Critical couplings of the tail 1/r³ + 4/r⁶ outside a hard core, from Birman–Schwinger traces

In the continuum in three dimensions, H = −∇² − g v(r) (ħ = 1, mass ½), with v(r) = 1/r³ + 4/r⁶ outside a hard core at r = 1, where the wavefunction vanishes. Bound states with ℓ = 0 appear at couplings g₁ < g₂ < …. Bound the first two from the sums Tₙ = Σⱼ gⱼ⁻ⁿ, then repeat for ℓ = 1 and for ℓ = 2.

Bounds are rounded outwards (lower ones down, upper ones up). Percentages come from the printed numbers.

At zero energy the decaying radial function is f/r, with f″ = −g v f and f(∞) = 1. It fits the core when the Jost function D(g) = f(1) vanishes. In f = Σ(−g)ⁿfₙ, with f₀ = 1, the step from v fₙ to fₙ₊₁ turns r^(−p) into r^(2−p)/((p − 2)(p − 1)). With D = Σ(−g)ⁿdₙ:

v f₀ = 1/r³ + 4/r⁶
f₁ = 1/(2r) + 1/(5r⁴)
d₁ = 1/2 + 1/5 = 7/10 = 0.7
v f₁ = 1/(2r⁴) + 11/(5r⁷) + 4/(5r¹⁰)
f₂ = 1/(12r²) + 11/(150r⁵) + 1/(90r⁸)
d₂ = 1/12 + 11/150 + 1/90 = 151/900 ≈ 0.1677778
v f₂ = 1/(12r⁵) + 61/(150r⁸) + 137/(450r¹¹) + 2/(45r¹⁴)
f₃ = 1/(144r³) + 61/(6300r⁶) + 137/(40500r⁹) + 1/(3510r¹²)
d₃ = 1/144 + 61/6300 + 137/40500 + 1/3510 = 299183/14742000 ≈ 0.02029460
v f₃ = 1/(144r⁶) + 59/(1575r⁹) + 11939/(283500r¹²) + 3637/(263250r¹⁵) + 2/(1755r¹⁸)
f₄ = 1/(2880r⁴) + 59/(88200r⁷) + 11939/(31185000r¹⁰) + 3637/(47911500r¹³) + 1/(238680r¹⁶)
d₄ = 1/2880 + 59/88200 + 11939/31185000 + 3637/47911500 + 1/238680 ≈ 0.001479101
d₅ ≈ 0.00007202567, d₆ ≈ 2.508514×10⁻⁶

Decimals are shown rounded, and later steps use unrounded values. D is the determinant Π(1 − g/gⱼ) of a positive kernel, so T₁ = d₁, T₂ = d₁T₁ − 2d₂, and so on by Newton's identities:

T₂ = 49/100 − 151/450 = 139/900 ≈ 0.1544444
T₃ = 973/9000 − 1057/9000 + 299183/4914000 = 253319/4914000 ≈ 0.05155047
T₄ ≈ 0.03608533 − 0.02591235 + 0.01420622 − 0.005916405 ≈ 0.01846280
T₅ ≈ 0.006734081, T₆ ≈ 0.002469334

Positivity means Tₙ^(−1/n) < g₁ < Tₙ₋₁/Tₙ. By Bonferroni's inequalities, the first zero of D cut off at order n is a lower bound for odd n and an upper one for even n. A validated node count gives 2.720516 < g₁ < 2.720517, and brackets give each printed bound's relative error, from the middle of that interval.

n | Tₙ^(−1/n) | Tₙ₋₁/Tₙ | zero at order n
1 | 1.42 (48%) | none | 1.42 (48%)
2 | 2.54 (6.6%) | 4.54 (67%) | none
3 | 2.686 (1.3%) | 3.00 (10%) | 2.42 (11%)
4 | 2.7128 (0.28%) | 2.793 (2.7%) | 2.808 (3.2%)
5 | 2.7185 (0.074%) | 2.742 (0.79%) | 2.7136 (0.25%)
6 | 2.72000 (0.019%) | 2.7271 (0.24%) | 2.72102 (0.019%)

Four traces also define a 2×2 Ritz problem, (T₁ − gT₂)(T₃ − gT₄) = (T₂ − gT₃)², or g² − 25.57535g + 63.04444 = 0. Its roots G₁ ≈ 2.7637 and G₂ ≈ 22.812 give g₁ ≤ 2.764, 1.7 times closer than T₃/T₄, and g₂ ≤ 22.9. Taking G₂⁻⁴ ≈ 3.69×10⁻⁶ out of T₄ raises that trace's bound from 2.71284 to g₁ ≥ 2.71298, which removes 1.8% of its error. Taking G₁⁻² ≈ 0.130924 out of T₂ gives g₂ ≥ 6.52, which is 23% below the node count's g₂ ≈ 8.4551.

For ℓ = 1, the divisor is (p − 2)(p + 1):
v f₀ = 1/r³ + 4/r⁶
f₁ = 1/(4r) + 1/(7r⁴)
d₁ = 1/4 + 1/7 = 11/28 ≈ 0.3928571
v f₁ = 1/(4r⁴) + 8/(7r⁷) + 4/(7r¹⁰)
f₂ = 1/(40r²) + 1/(35r⁵) + 1/(154r⁸)
d₂ = 1/40 + 1/35 + 1/154 = 37/616 ≈ 0.06006494
v f₂ = 1/(40r⁵) + 9/(70r⁸) + 93/(770r¹¹) + 2/(77r¹⁴)
f₃ = 1/(720r³) + 1/(420r⁶) + 31/(27720r⁹) + 1/(6930r¹²)
d₃ = 1/720 + 1/420 + 31/27720 + 1/6930 = 31/6160 ≈ 0.005032468
v f₃ = 1/(720r⁶) + 1/(126r⁹) + 59/(5544r¹²) + 16/(3465r¹⁵) + 2/(3465r¹⁸)
f₄ = 1/(20160r⁴) + 1/(8820r⁷) + 59/(720720r¹⁰) + 1/(45045r¹³) + 1/(526680r¹⁶)
d₄ = 1/20160 + 1/8820 + 59/720720 + 1/45045 + 1/526680 = 34373/127807680 ≈ 0.0002689431
T₂ = 121/784 − 37/308 = 295/8624 ≈ 0.03420686
T₃ = 295/21952 − 37/1568 + 93/6160 = 5963/1207360 ≈ 0.004938875
T₄ = 5963/3073280 − 10915/5312384 + 31/15680 − 34373/31951920 ≈ 0.0007869074
Then g² − 55.52097g + 304.9969 = 0, so 5.970 ≤ g₁ ≤ 6.19 and, from T₃, 11.2 ≤ g₂ ≤ 49.4.

For ℓ = 2, the divisor is (p − 2)(p + 3):
v f₀ = 1/r³ + 4/r⁶
f₁ = 1/(6r) + 1/(9r⁴)
d₁ = 1/6 + 1/9 = 5/18 ≈ 0.2777778
v f₁ = 1/(6r⁴) + 7/(9r⁷) + 4/(9r¹⁰)
f₂ = 1/(84r²) + 7/(450r⁵) + 1/(234r⁸)
d₂ = 1/84 + 7/450 + 1/234 = 2599/81900 ≈ 0.03173382
v f₂ = 1/(84r⁵) + 199/(3150r⁸) + 389/(5850r¹¹) + 2/(117r¹⁴)
f₃ = 1/(2016r³) + 199/(207900r⁶) + 389/(737100r⁹) + 1/(11934r¹²)
d₃ = 1/2016 + 199/207900 + 389/737100 + 1/11934 = 455363/220540320 ≈ 0.002064761
d₄ ≈ 0.00008821464
T₂ = 25/324 − 2599/40950 = 10093/737100 ≈ 0.01369285
T₃ = 10093/2653560 − 2599/294840 + 455363/73513440 ≈ 0.001182901
T₄ ≈ 0.0003285837 − 0.0004345265 + 0.0005735447 − 0.0003528586 ≈ 0.0001147433
Then g² − 91.18767g + 820.7289 = 0, so 9.662 ≤ g₁ ≤ 10.13 and, from T₃, 16.5 ≤ g₂ ≤ 81.1.

In these two cases node counts give g₁ ≈ 6.0065 and 9.7450, and g₂ ≈ 15.637 and 23.387, so g₂/g₁ goes from 3.11 to 2.60 and 2.40. Bargmann's 1/T₁ now falls short of g₁ by 58% and 63%, and T₂^(−1/2) by 10% and 12%. These intervals don't order the second ℓ = 0 level and the first ℓ = 2 level, which the node count puts at g ≈ 8.4551 and 9.7450.